A ladder of bounds on the lowest ¹Σ⁺, ³Σ⁺ and ³Π levels of He₂H₂⁴⁺ (line with spacings R, 2R/3 and R, R = 1.5 bohr)

Two electrons move in the continuum around fixed nuclei: He(1), He(2), H(1) and H(2) lie on a line in that order, with spacings R, 2R/3 and R, where R = 1.5. In atomic units Ĥ = h₁ + h₂ + 1/r₁₂, with h = −∇²/2 − 2/r_He(1) − 2/r_He(2) − 1/r_H(1) − 1/r_H(2). Energies omit the nuclear repulsion, 2/1 + 1/1.5 + 4/1.5 + 2·2/2.5 + 2/4 ≈ 7.433. The point group is C∞v, of whose rotations about the z axis only multiples of 45° are used to sort the states. In each of the sectors ¹Σ⁺ (totally symmetric), ³Σ⁺ and ³Π (transforming like x), the levels are E₀ ≤ E₁ ≤ …, with each multiplet counted once. Enclose E₀.

Bounds are rounded outwards (lower ones and ρ down, upper ones up). Percentage gaps come from the printed numbers.

The simplest bound unites the centres. With the hydrogen-like g_A = −∇²/2 − 6/r_A, h = (1/3)g_He(1) + (1/3)g_He(2) + (1/6)g_H(1) + (1/6)g_H(2), so dropping the repulsion and filling each g's shells gives at least −36 for singlets (1s²) and −22.5 for triplets (1s 2s). The states of h below −0.82 are counted by the eigenvalues above 1 of its Birman–Schwinger kernel. Expanding that in 2024 Sturmians, with a bound on the rest, shows that eigenvalue number 32 is at most 0.98, so there are only 31: 11×σ + 6×π + 3×δ + φ. Gaussian orbitals |i⟩ approximate those, and 5×σ + 3×π + δ more allow for correlation. Bounds on their residuals prove h ≥ Σ eᵢ|i⟩⟨i| − 0.82(1 − P), where P projects on all 44. These are the main ones used below, with their radius about the centre of charge, their mean inverse distance from each kind of centre (which shows where they sit) and their e:

orbital | √⟨r²⟩ | ⟨1/r_He(1)⟩ | ⟨1/r_He(2)⟩ | ⟨1/r_H(1)⟩ | ⟨1/r_H(2)⟩ | e
1σ | 0.916 | 0.84 | 1.92 | 0.96 | 0.39 | −4.782
2σ | 1.59 | 1.79 | 0.88 | 0.67 | 0.32 | −3.813
3σ | 1.79 | 0.54 | 0.87 | 1.10 | 0.82 | −2.778
1π | 1.67 | 0.58 | 0.78 | 0.62 | 0.36 | −2.409
4σ | 2.2 | 0.59 | 0.63 | 0.65 | 0.41 | −1.926
5σ | 2.5 | 0.42 | 0.59 | 0.61 | 0.85 | −1.893
2π | 2.3 | 0.54 | 0.52 | 0.53 | 0.40 | −1.761
3π | 3.2 | 0.36 | 0.46 | 0.40 | 0.34 | −1.359

¹Σ⁺ has 16·17/2 (σ⊗σ) + 9·10/2 (π⊗π) + 4·5/2 (δ⊗δ) + 1·2/2 (φ⊗φ) = 192 configurations. ³Σ⁺ has 16·15/2 (σ⊗σ) + 9·8/2 (π⊗π) + 4·3/2 (δ⊗δ) = 162 configurations. ³Π has 16·9 (σ⊗π) + 9·4 (π⊗δ) + 4·1 (δ⊗φ) = 184 configurations. Without repulsion a configuration has its bare energy, the sum of its e. A state with an electron outside P is only known to lie above −4.782 − 0.82 = −5.602, a ceiling on every bound from these orbitals. Bazley's projection restores part of the repulsion: by Cauchy–Schwarz, 1/r₁₂ is at least the operator that is (Q r₁₂ Q)⁻¹ on a set Q of configurations and 0 elsewhere, so that replacement lowers every level.

Alone in Q, a configuration is lifted by 1/⟨r₁₂⟩, which is less than its true ⟨1/r₁₂⟩, while the others stay at their bare energies. The lowest few are:

sector | configuration | bare | ⟨r₁₂⟩ | bare + 1/⟨r₁₂⟩ | ⟨1/r₁₂⟩
¹Σ⁺ | (1σ)² | −4.782 − 4.782 = −9.564 | 1.130 | −8.68 | 1.21
¹Σ⁺ | 1σ 2σ | −4.782 − 3.813 = −8.595 | 1.332 | −7.84 | 1.02
¹Σ⁺ | (2σ)² | −3.813 − 3.813 = −7.626 | 1.451 | −6.94 | 1.06
¹Σ⁺ | 1σ 3σ | −4.782 − 2.778 = −7.560 | 1.869 | −7.02 | 0.802
³Σ⁺ | 1σ 2σ | −4.782 − 3.813 = −8.595 | 1.820 | −8.05 | 0.622
³Σ⁺ | 1σ 3σ | −4.782 − 2.778 = −7.560 | 1.985 | −7.06 | 0.594
³Σ⁺ | 1σ 4σ | −4.782 − 1.926 = −6.708 | 2.223 | −6.26 | 0.537
³Σ⁺ | 1σ 5σ | −4.782 − 1.893 = −6.675 | 2.581 | −6.29 | 0.472
³Π | 1σ 1π | −4.782 − 2.409 = −7.191 | 1.833 | −6.65 | 0.640
³Π | 1σ 2π | −4.782 − 1.761 = −6.543 | 2.325 | −6.11 | 0.501
³Π | 2σ 1π | −3.813 − 2.409 = −6.222 | 2.061 | −5.74 | 0.567
³Π | 1σ 3π | −4.782 − 1.359 = −6.141 | 3.120 | −5.82 | 0.403

With Q made of all configurations of the lowest orbitals (74 s in all), each sector's first two levels are bounded as follows:

orbitals | size of Q in ¹Σ⁺ | E₀ ≥ | E₁ ≥ | size of Q in ³Σ⁺ | E₀ ≥ | E₁ ≥ | size of Q in ³Π | E₀ ≥ | E₁ ≥
1 | 1 | −8.680 | −8.595 | 0 | −8.595 | −7.560 | 0 | −7.191 | −6.543
2 | 3 | −8.659 | −7.800 | 1 | −8.046 | −7.560 | 0 | −7.191 | −6.543
3 | 6 | −8.636 | −7.796 | 3 | −8.031 | −7.051 | 0 | −7.191 | −6.543
5 | 7 | −8.629 | −7.796 | 3 | −8.031 | −7.051 | 3 | −6.642 | −6.543
7 | 16 | −8.614 | −7.777 | 10 | −8.021 | −7.037 | 5 | −6.637 | −6.543
12 | 25 | −8.611 | −7.762 | 16 | −8.017 | −7.032 | 14 | −6.630 | −6.141
18 | 47 | −8.605 | −7.757 | 34 | −8.016 | −7.029 | 36 | −6.616 | −6.107
31 | 94 | −8.600 | −7.749 | 73 | −8.012 | −7.025 | 87 | −6.611 | −6.096
37 | 134 | −8.588 | −7.737 | 109 | −8.008 | −7.022 | 131 | −6.608 | −6.086
44 | 192 | −8.558 | −7.695 | 162 | −7.997 | −7.011 | 184 | −6.594 | −6.084

For a normalized ψ of K symmetrized correlated Gaussians, λ = ⟨Ĥ⟩ is an upper bound and r = (Ĥ − λ)ψ is the residual. If λ < ρ ≤ E₁, then (Ĥ − E₀)(Ĥ − ρ) ≥ 0, which gives Temple's E₀ ≥ λ − ‖r‖²/(ρ − λ). Even with half its kinetic energy, h is certified to stay above −7.4. So with T the electrons' kinetic energy and any s > 0, Ĥ + c ≥ (T + s)/2 for c = 14.8 + s/2. Dividing the product by Ĥ + c discounts the residual's short wavelengths, and gives the weighted bound E₀ ≥ λ − μ(ρ + c)/(ρ − λ) for a certified μ ≥ 2⟨r|(T + s)⁻¹|r⟩. Both norms are rounded up far enough to cover the rounding of λ.

¹Σ⁺ has ρ = −7.695, s = 2 and c = 15.8:

K | λ | ‖r‖² | μ | Temple's bound | weighted bound | seconds
4 | −8.353 | 8.25 | 0.293 | −20.9 | −11.963 | 0.3
8 | −8.454 | 5.87 | 0.112 | −16.19 | −9.650 | 0.6
16 | −8.492 | 4.26 | 0.0388 | −13.84 | −8.887 | 1.4
32 | −8.5058 | 2.08 | 0.00785 | −11.08 | −8.5843 | 3.1
64 | −8.5085 | 0.972 | 0.00117 | −9.71 | −8.5202 | 7.4
128 | −8.50889 | 0.411 | 0.000120 | −9.014 | −8.51009 | 20
256 | −8.508935 | 0.149 | 1.05×10⁻⁵ | −8.692 | −8.509040 | 66

In the last row ρ − λ = 0.813935, so the weighted bound subtracts 1.05×10⁻⁵·8.105/0.813935 ≤ 0.000105.

³Σ⁺ has ρ = −7.011, s = 2 and c = 15.8:

K | λ | ‖r‖² | μ | Temple's bound | weighted bound | seconds
4 | −7.845 | 8.24 | 0.230 | −17.73 | −10.269 | 0.2
8 | −7.938 | 6.76 | 0.0920 | −15.24 | −8.811 | 0.5
16 | −7.971 | 3.84 | 0.0246 | −11.98 | −8.197 | 1.3
32 | −7.9807 | 1.79 | 0.00522 | −9.83 | −8.0281 | 2.9
64 | −7.98272 | 0.936 | 0.000819 | −8.946 | −7.99013 | 7.2
128 | −7.983000 | 0.340 | 8.46×10⁻⁵ | −8.333 | −7.983765 | 16
256 | −7.9830273 | 0.162 | 8.88×10⁻⁶ | −8.150 | −7.9831076 | 69

In the last row ρ − λ = 0.9720273, so the weighted bound subtracts 8.88×10⁻⁶·8.789/0.9720273 ≤ 0.0000803.

³Π has ρ = −6.084, s = 5 and c = 17.3 (its Gaussians also reach ³Φ, which Bazley's bound puts above −5.602):

K | λ | ‖r‖² | μ | Temple's bound | weighted bound | seconds
4 | −6.483 | 4.50 | 0.124 | −17.8 | −9.969 | 0.3
8 | −6.550 | 3.25 | 0.0484 | −13.53 | −7.715 | 0.6
16 | −6.572 | 2.02 | 0.0177 | −10.72 | −6.979 | 1.2
32 | −6.5810 | 1.04 | 0.00409 | −8.68 | −6.6734 | 2.9
64 | −6.5826 | 0.588 | 0.000817 | −7.77 | −6.6010 | 7.6
128 | −6.58299 | 0.297 | 0.000164 | −7.179 | −6.58668 | 26
256 | −6.583051 | 0.121 | 3.32×10⁻⁵ | −6.826 | −6.583798 | 98

In the last row ρ − λ = 0.499051, so the weighted bound subtracts 3.32×10⁻⁵·11.216/0.499051 ≤ 0.000747.

Here are the lower bounds together. In brackets is each one's gap to the best upper bound, relative to the ionization energy (the ion's ground energy, from a separate trial function, less this level's upper bound: −4.778 + 8.508 = 3.730 for ¹Σ⁺, −4.778 + 7.983 = 3.205 for ³Σ⁺, −4.778 + 6.583 = 1.805 for ³Π).

method | ¹Σ⁺ | ³Σ⁺ | ³Π
united centres | −36 (737%) | −22.5 (453%) | −22.5 (882%)
bare | −9.564 (28%) | −8.595 (19%) | −7.191 (34%)
Bazley, one configuration | −8.680 (4.6%) | −8.046 (2.0%) | −6.646 (3.5%)
Bazley, 44 orbitals | −8.558 (1.3%) | −7.997 (0.44%) | −6.594 (0.61%)
Temple | −8.692 (4.9%) | −8.150 (5.2%) | −6.826 (13%)
weighted | −8.509040 (0.0028%) | −7.9831076 (0.0025%) | −6.583798 (0.041%)
E₀ ∈ | [−8.509040, −8.508935] | [−7.9831076, −7.9830273] | [−6.583798, −6.583051]

³Σ⁺ − ¹Σ⁺ is in [0.5258274, 0.5260127], and the first row whose bound on ³Σ⁺ proves that order is "Bazley, one configuration". ³Π − ¹Σ⁺ is in [1.925137, 1.925989], and the first row whose bound on ³Π proves that order is "bare". Adding at least 7.433 for the centres puts ¹Σ⁺ above −1.077, at least 2.923 above separated ground-state He⁺ + He⁺ + H⁺ + H⁺ (−2 − 2 = −4). Adding at least 7.433 for the centres puts ³Σ⁺ above −0.551, at least 3.449 above separated ground-state He⁺ + He⁺ + H⁺ + H⁺. The lowest triplet is ³Σ⁺, as the same methods give ³Π ≥ −6.583798, ³Δ ≥ −5.839 and at least −5.602 in every other sector. The last trial functions have these means, which are not bounds (Σ runs over the electrons, and equivalent centres are averaged):

state | kinetic energy | r₁₂ | 1/r₁₂ | Σ1/r_He(1) | Σ1/r_He(2) | Σ1/r_H(1) | Σ1/r_H(2)
¹Σ⁺ | 3.593 | 1.44 | 0.905 | 2.001 | 3.238 | 1.774 | 0.757
³Σ⁺ | 4.424 | 1.92 | 0.585 | 2.609 | 2.695 | 1.660 | 0.725
³Π | 3.007 | 2.05 | 0.569 | 1.417 | 2.531 | 1.519 | 0.745